The ground-state spin of Cr₉ as a ring of 9

All 9 sites are Cr³⁺ (s = 3/2). H = Σ J Sᵢ·Sⱼ over 9 bonds (model values, cm⁻¹):
J = 16 on 1–2, 1–9, 2–3, 3–4, 4–5, 5–6, 6–7, 7–8, 8–9
Without diagonalizing, which total spin from 1/2 to 27/2 has the least energy E(S)? M is the total Sᶻ.

Bounds are rounded outwards (lower ones down, upper ones up) unless marked “about”. Differences and the percentage come from the printed bounds.

Lieb–Mattis fails on the loop 1–2–3–4–5–6–7–8–9–1, with its 9 antiferromagnetic bonds. A best collinear state turns 2, 4, 6, 8 down and frustrates 1–9, for an energy −324 + 2×36 = −252 and |M| = 3/2.

S(A) sums the spins on the sites A, and a ⊗ b → c gives the sizes of two spins and of their sum. In a coupled state Sᵢ acts as gᵢS(A) (projection theorem), with g = 1 at first. Joining A to B adds the energy K times the product S(A)·S(B), where K = Σ J gᵢgⱼ over the bonds between them:
  Align S(2,4) to 3: g = 1/2.
  Align S(5,7) to 3: g = 1/2.
  S(5,7) with S₆, 3 ⊗ 3/2 → 3/2: product (3.75 − 12 − 3.75)/2 = −6, K = 2×16×(1/2) = 16, energy −96; g scales by (12 − 6)/3.75 = 8/5 and −3/5.
  S(2,4) with S₃, 3 ⊗ 3/2 → 3/2: product (3.75 − 12 − 3.75)/2 = −6, K = 2×16×(1/2) = 16, energy −96; g scales by (12 − 6)/3.75 = 8/5 and −3/5.
  S(2,3,4) with S₉, 3/2 ⊗ 3/2 → 3: product (12 − 3.75 − 3.75)/2 = 2.25, K = 0, energy 0; g scales by 1/2 and 1/2.
  S₁ with S(2,3,4,9), 3/2 ⊗ 3 → 3/2: product (3.75 − 3.75 − 12)/2 = −6, K = 16×(2/5) + 16×(1/2) = 14.4, energy −86.4; g scales by (3.75 − 6)/3.75 = −3/5 and 8/5.
  S(1,2,3,4,9) with S(5,6,7), 3/2 ⊗ 3/2 → 2: product (6 − 3.75 − 3.75)/2 = −0.75, K = 16×(16/25)×(4/5) = 8.192, energy −6.144; g scales by 1/2 and 1/2.
  S(1…7,9) with S₈, 2 ⊗ 3/2 → 1/2: product (0.75 − 6 − 3.75)/2 = −4.5, K = 2×16×(2/5) = 12.8, energy −57.6.
So min E ≤ −2×96 − 86.4 − 6.144 − 57.6 = −342.144, with S = 1/2. A matrix-product state certifies E(1/2) ≤ −394.36. Any sector with a lower bound above that is out.

Split H − 64M into solvable pieces, whose minima add up to a lower bound. M′ is a piece's own M:
  16 S₁·S₂ − 32M′ is least at 3/2 ⊗ 3/2 → 1: 16×(−2.75) − 32×1 = −76; likewise S₁·S₉, S₂·S₃, S₃·S₄, S₄·S₅, S₅·S₆, S₆·S₇, S₇·S₈ and S₈·S₉
The pieces' fields total 2×32 = 64 on every site. The sum is −9×76 = −684, so at M = S, E(S) ≥ −684 + 64S. That reaches −394.36 at S ≈ 4.53, and excludes S ≥ 11/2.

A moment bound minimizes ⟨H⟩ requiring only ⟨O†O⟩ ≥ 0 for spin polynomials O of a given degree (at degree 3, scalars and vectors on connected sites), and that S² acts as S(S+1) in the moments used. Optimality adds two facts about a sector's lowest state: ⟨[H, Sᵢ·Sⱼ×Sₖ]⟩ = 0, and ⟨[O, [H, O]]⟩ ≥ 0 for O = Σ c Sᵢ·Sⱼ. Certified bounds on E(S) (costs are for S = 1/2), with a dash where one wasn't run:
S | multiplets | degree 1 (4 moments, <0.1 s) ≥ | degree 2 (54, <0.1 s) ≥ | + optimality (54, <0.1 s) ≥ | + degree 3 (114, 0.1 s) ≥ | trial ≤
1/2 | 2400 | −504.85 | −400.38 | −399.72 | −397.41 | −394.36
3/2 | 4269 | −494.51 | −390.60 | −389.58 | −386.95 | −379.66
5/2 | 5256 | −477.27 | −373.12 | – | – | –
7/2 | 5300 | −453.13 | −347.50 | – | – | –
9/2 | 4600 | −422.09 | −313.71 | – | – | –
The spins not listed are already excluded.

Degree 1 removes none; degree 2 removes S = 3/2 to 9/2. E(1/2) is enclosed to 3.05 cm⁻¹ (0.77% of 394.36). So the ground state has S = 1/2, and not the collinear 3/2. The lowest level of another spin lies between −386.95 + 394.36 = 7.41 and −379.66 + 397.41 = 17.75 cm⁻¹ higher. In H − hM, no higher spin crosses before h = 7.41 cm⁻¹, about 7.9 T at g = 2 (0.9337 cm⁻¹ per tesla).

Uncertified, symmetrized ⟨Sᵢ·Sⱼ⟩ at S = 1/2 in the last relaxation (trial state in brackets), for one bond of each symmetry class: −2.76 (−2.74) on 1–2.